Stability against breakup of an exciton on a neutral double donor with hole mass 1 and electron mass 8 in a plane

Five point charges move in a continuous plane, with H = Σ pᵢ²/2mᵢ + Σᵢ<ⱼ qᵢqⱼ/rᵢⱼ and ħ = 1. Particles 1 to 5 have charges +2, −1, −1, −1, +1 and masses ∞, 8, 8, 8, 1. E is the bottom of the spectrum. No exclusion principle is imposed, as if identical particles were bosons or all had different internal states. Labels such as 12 name groups of particles. Is there a bound state, and by how much?

All bounds are rounded outwards (lower ones down, upper ones up), with T rounded up. Percentages come from the printed numbers and, except the first trial function's, are rounded down.

By the HVZ theorem the continuum starts at the lowest breakup into two fragments. A trial energy proves binding only against lower bounds on those. A fragment with no attraction counts as 0, and a pair with attraction −g/r and ν = 1/mᵢ + 1/mⱼ has −2g²/ν. Triples are bounded below by a verified local energy (Barta) or by their pairs, and quadruples by a splitting into triples. Upper bounds come from Gaussians or from their own breakups. Rounded outwards:
12, 13, 14: g = 2, ν = 0.125, energy −64
25, 35, 45: g = 1, ν = 1.125, energy [−1.778, −1.777]
123, 124, 134: [−95.503, −95.198], at least 48% below its pair 12
125, 135, 145: [−64.117, −64.000], not shown to be below its pair 12
235, 245, 345: [−2.150, −2.138], at least 20% below its pair 25
1234: [−108.122, −103.488]
1235, 1245, 1345: [−96.276, −95.198]
2345: [−3.007, −2.138]

The breakups, up to symmetry, are:
fragments | their charges | energy
1234 + 5 | −1, +1 | [−108.122, −103.488]
123 + 45 | 0, 0 | [−97.281, −96.975]
1235 + 4 | +1, −1 | [−96.276, −95.198]
235 + 14 | −1, +1 | [−66.150, −66.138]
125 + 34 | +2, −2 | [−64.117, −64.000]
2345 + 1 | −2, +2 | [−3.007, −2.138]
234 + 15 | −3, +3 | 0
The lowest is 1234 + 5. If the lowest breakup has oppositely charged fragments, their 1/r tail binds them. So it's enough to get below the breakups whose fragments aren't oppositely charged, which lie at or above −97.281 (123 + 45). The fragments 1234 + 5 already do, so the system is bound whatever a trial function gives.

A first trial function is exp(−Σ aᵢⱼrᵢⱼ²), with a₁₂ = a₁₃ = a₁₄ = 170, a₂₅ = a₃₅ = a₄₅ = 0.45 and the rest zero. Its kinetic energy is Σaν ≈ (3 × 170 × 0.125 + 3 × 0.45 × 1.125) ≈ 65.3. Each ⟨1/r⟩ is √(2π/Ω), where Ω is the pair's resistance in a network of conductances aᵢⱼ: Ω₁₂ = Ω₁₃ = Ω₁₄ = 0.005872, Ω₁₅ = 0.7427, Ω₂₃ = Ω₂₄ = Ω₃₄ = 0.01173, Ω₂₅ = Ω₃₅ = Ω₄₅ = 0.7447. The potential energy is −6 × 32.71 + 2 × 2.909 + 3 × 23.14 − 3 × 2.905 ≈ −129.7. The total, about −64.4, is 40% short of −108.122.

Sums of such Gaussians, symmetrized and with every aᵢⱼ locally optimized as a random search adds terms, under a growing cap on their widths, give in ball arithmetic the upper bounds U. Margins are relative, and rounded down.
Gaussians | U | margin below −108.122 | below −103.488 (no proof) | seconds
1 | −87.5 | −19.1% | −15.5% | 0.03
4 | −103.0 | −4.74% | −0.472% | 0.2
12 | −104.8 | −3.08% | 1.26% | 0.8
35 | −105.292 | −2.62% | 1.74% | 2.9
100 | −105.383 | −2.54% | 1.83% | 9.3
300 | −105.393 | −2.53% | 1.84% | 49

The system is bound, as argued above. But U doesn't get below −108.122, so no least binding energy is proved. A separate splitting of H into triples gives E ≥ −112.68, so the binding energy is at most 9.20.

In the last trial state (⟨1/r⟩ is rounded so as to raise the energy, and ⟨r⟩ is uncertified):
pairs | qᵢqⱼ | ⟨1/r⟩ | ⟨r⟩ | ⟨r⟩ of the pair alone
12, 13, 14 | −2 | 45.208 | 0.0525 | 0.0313
15 | +2 | 3.5906 | 0.525 | –
23, 24, 34 | +1 | 21.398 | 0.0828 | –
25, 35, 45 | −1 | 3.6376 | 0.528 | 0.563
Its potential energy is thus V ≤ −210.78, and its kinetic energy is found to be T ≤ 276.31/m₂ + 276.31/m₃ + 276.31/m₄ + 1.7807/m₅. For other masses the same state, best dilated, gives E ≤ −V²/(4T). That proves binding if it's below each breakup whose fragments don't have opposite charges, since a 1/r tail binds any that do. For a fragment of three or more, lighter particles keep the lower bound, and ones f times as heavy at worst multiply it by f. For example:
change | T | E ≤ | those breakups ≥ | verdict
m₂ × 0.5 | 139.94 | −79.37 | −97.29 (123 + 45) | undecided
m₂ × 0.9 | 109.24 | −101.67 | −97.29 (123 + 45) | bound
m₂ × 1.1 | 102.26 | −108.61 | −106.84 (123 + 45) | bound
m₂ × 2 | 88.128 | −126.03 | −192.79 (123 + 45) | undecided
m₅ × 0.5 | 107.18 | −103.62 | −96.45 (123 + 45) | bound
m₅ × 0.9 | 105.60 | −105.18 | −97.13 (123 + 45) | bound
m₅ × 1.1 | 105.24 | −105.54 | −97.44 (123 + 45) | bound
m₅ × 2 | 104.51 | −106.27 | −98.71 (123 + 45) | bound